Ground-state bootstrap of a circuit of five Josephson junctions on three islands

Superconducting islands 1, 2 and 3 and the ground, 0, are joined by the junctions 1–0 (area 2), 1–2 (flux phase π), 2–0, 2–3 (area 0.5, flux phase π) and 3–0 (area 0.75). A junction of the default area, 1, has capacitance C and Josephson energy 6, in units of e²/2C. H = 4nᵀc⁻¹n + V, where c is the capacitance matrix in units of C, nⱼ = −i ∂/∂φⱼ counts Cooper pairs, with no cut-off, and
  V = −12 cos φ₁ − 6 cos φ₂ − 4.5 cos φ₃ + 6 cos(φ₁ − φ₂) + 3 cos(φ₂ − φ₃).
Bound the ground energy E₀ on both sides.

Bounds, including derived ones, are rounded outwards (lower ones down, upper ones up). Gaps and growth factors come from the printed numbers.

Here c = [3, −1, 0; −1, 2.5, −0.5; 0, −0.5, 1.25], so the charging energy is (92n₁² + 80n₁n₂ + 32n₁n₃ + 120n₂² + 96n₂n₃ + 208n₃²)/59. The ground state is invariant under (φ₁, φ₂, φ₃) → (−φ₁, −φ₂, −φ₃). For an angle θ, write i[H, θ] = 2κm with [θ, m] = i, and V′ = i[m, V]. The stationarity of m sin tθ is the recursion 2κt⟨m cos tθ m⟩ = ⟨V′ sin tθ⟩ − ½κt³⟨cos tθ⟩. For instance, at t = 1:
  θ = φ₁: κ = 92/59, m = (23n₁ + 10n₂ + 4n₃)/23, V′ = (276 sin φ₁ + 60 sin φ₂ + 18 sin φ₃ − 78 sin(φ₁ − φ₂) − 18 sin(φ₂ − φ₃))/23
    ⟨m cos θ m⟩ = (8142 − 1058⟨cos φ₁⟩ − 2301⟨cos φ₂⟩ − 8142⟨cos 2φ₁⟩ − 1770⟨cos(φ₁ + φ₂)⟩ − 531⟨cos(φ₁ + φ₃)⟩ + 531⟨cos(φ₁ − φ₃)⟩ + 1770⟨cos(φ₁ − φ₂)⟩ + 2301⟨cos(2φ₁ − φ₂)⟩ + 531⟨cos(φ₁ + φ₂ − φ₃)⟩ − 531⟨cos(φ₁ − φ₂ + φ₃)⟩)/4232
  θ = φ₁ − φ₂: κ = 132/59, m = (13n₁ − 20n₂ − 8n₃)/33, V′ = (52 sin φ₁ − 40 sin φ₂ − 12 sin φ₃ − 66 sin(φ₁ − φ₂) + 12 sin(φ₂ − φ₃))/11
    ⟨m cos θ m⟩ = (−1947 + 1180⟨cos φ₁⟩ + 1534⟨cos φ₂⟩ − 354⟨cos(φ₁ − φ₃)⟩ − 726⟨cos(φ₁ − φ₂)⟩ − 1534⟨cos(2φ₁ − φ₂)⟩ + 354⟨cos(φ₁ − φ₂ + φ₃)⟩ − 354⟨cos(φ₁ − φ₂ − φ₃)⟩ − 1180⟨cos(φ₁ − 2φ₂)⟩ + 1947⟨cos(2φ₁ − 2φ₂)⟩ + 354⟨cos(φ₁ − 2φ₂ + φ₃)⟩)/2904

For a real periodic F, H is the local energy ε = (H exp F)/exp F plus a positive form in the operators ∂ⱼ − ∂ⱼF. Take
  F = 1.7 cos φ₁ + 0.7 cos φ₂ + 0.6 cos φ₃ − 0.8 cos(φ₁ − φ₂) − 0.4 cos(φ₂ − φ₃)
  ∂₁F = −1.7 sin φ₁ + 0.8 sin(φ₁ − φ₂)
  ∂₂F = −0.7 sin φ₂ − 0.8 sin(φ₁ − φ₂) + 0.4 sin(φ₂ − φ₃)
  ∂₃F = −0.6 sin φ₃ − 0.4 sin(φ₂ − φ₃)
  ε = (−13029 − 25340 cos φ₁ − 8044 cos φ₂ − 6027 cos φ₃ + 6647 cos 2φ₁ + 2380 cos(φ₁ + φ₂) + 816 cos(φ₁ + φ₃) − 1584 cos(φ₁ − φ₃) + 10040 cos(φ₁ − φ₂) + 1470 cos 2φ₂ + 1008 cos(φ₂ + φ₃) + 3202 cos(φ₂ − φ₃) + 1872 cos 2φ₃ − 3536 cos(2φ₁ − φ₂) − 816 cos(φ₁ + φ₂ − φ₃) + 1584 cos(φ₁ − φ₂ + φ₃) − 768 cos(φ₁ − φ₂ − φ₃) − 2240 cos(φ₁ − 2φ₂) − 1008 cos(2φ₂ − φ₃) − 1920 cos(φ₂ − 2φ₃) + 2112 cos(2φ₁ − 2φ₂) + 768 cos(φ₁ − 2φ₂ + φ₃) + 928 cos(2φ₂ − 2φ₃))/2950
A sum of squares proves ε ≥ −13.7, so E₀ ≥ −13.7.

At level L, an operator O combines products of up to L of V's exponentials, and of up to L − 1 with one nⱼ. Every state has ⟨O†O⟩ ≥ 0, and the ground state is stationary and has ⟨O†[H, O]⟩ ≥ 0 too. The least and greatest ⟨H⟩ that they allow bound E₀, by exactly checked semidefinite duals. The gap is from the lower bound to the best trial energy, relative to the zero-point energy, E₀ − min V ≈ 6.96.

L | operators | lower, from ⟨O†O⟩ alone | lower | upper | gap | seconds
1 | 14 | −13.51 | −13.24 | none | 0.098 | 0.1
2 | 78 | −12.630 | −12.575 | −10.58 | 0.0027 | 17

Trial states give E₀ ≤ −11.41 (a product state) and E₀ ≤ −12.556 (all |nⱼ| ≤ 9). With constraints left out at level 2:

restriction | lower | distance from the best trial energy grows by
no product of two exponentials | −12.68 | ×6.5
no new operator uses φ₂ − φ₃ | −12.609 | ×2.8
no new operator uses φ₃ | −12.645 | ×4.7

The constraints bound other means too. The last two columns are uncertified.

mean of | certified at level 2, with ⟨H⟩ ≤ the trial energy | an optimum of ⟨O†O⟩ ≥ 0 at level 1 | product state
cos φ₁ | [0.8415, 0.8464] | 0.82 | 0.87
cos(φ₁ − φ₂) | [−0.642, −0.585] | −0.56 | −0.42
cos φ₂ | [−0.493, −0.435] | −0.30 | −0.40
cos(φ₂ − φ₃) | [−0.581, −0.534] | −0.53 | −0.35

The mean of −6 cos φ₂ is provably positive, so that term is frustrated. O = 0.7 sin φ₁ − sin φ₂ + 0.2 sin φ₃ + 0.9 sin(φ₁ − φ₂) − 0.2 sin(φ₂ − φ₃) has zero mean, ⟨O[H, O]⟩ ≤ 4.323 and ⟨O²⟩ ≥ 2.397, so E₁ − E₀ ≤ 1.804 (diagonalization gives 1.547). With a flux phase of 0 on junction 2–3 instead, level 2 and a trial state put E₀ in [−13.017, −12.997], lower by at least 0.422. The harmonic approximation min V + ½Σω, with min V ≈ −19.515 and ω ≈ 1.26, 6.81, 6.82, gives −12.07, which is provably too high.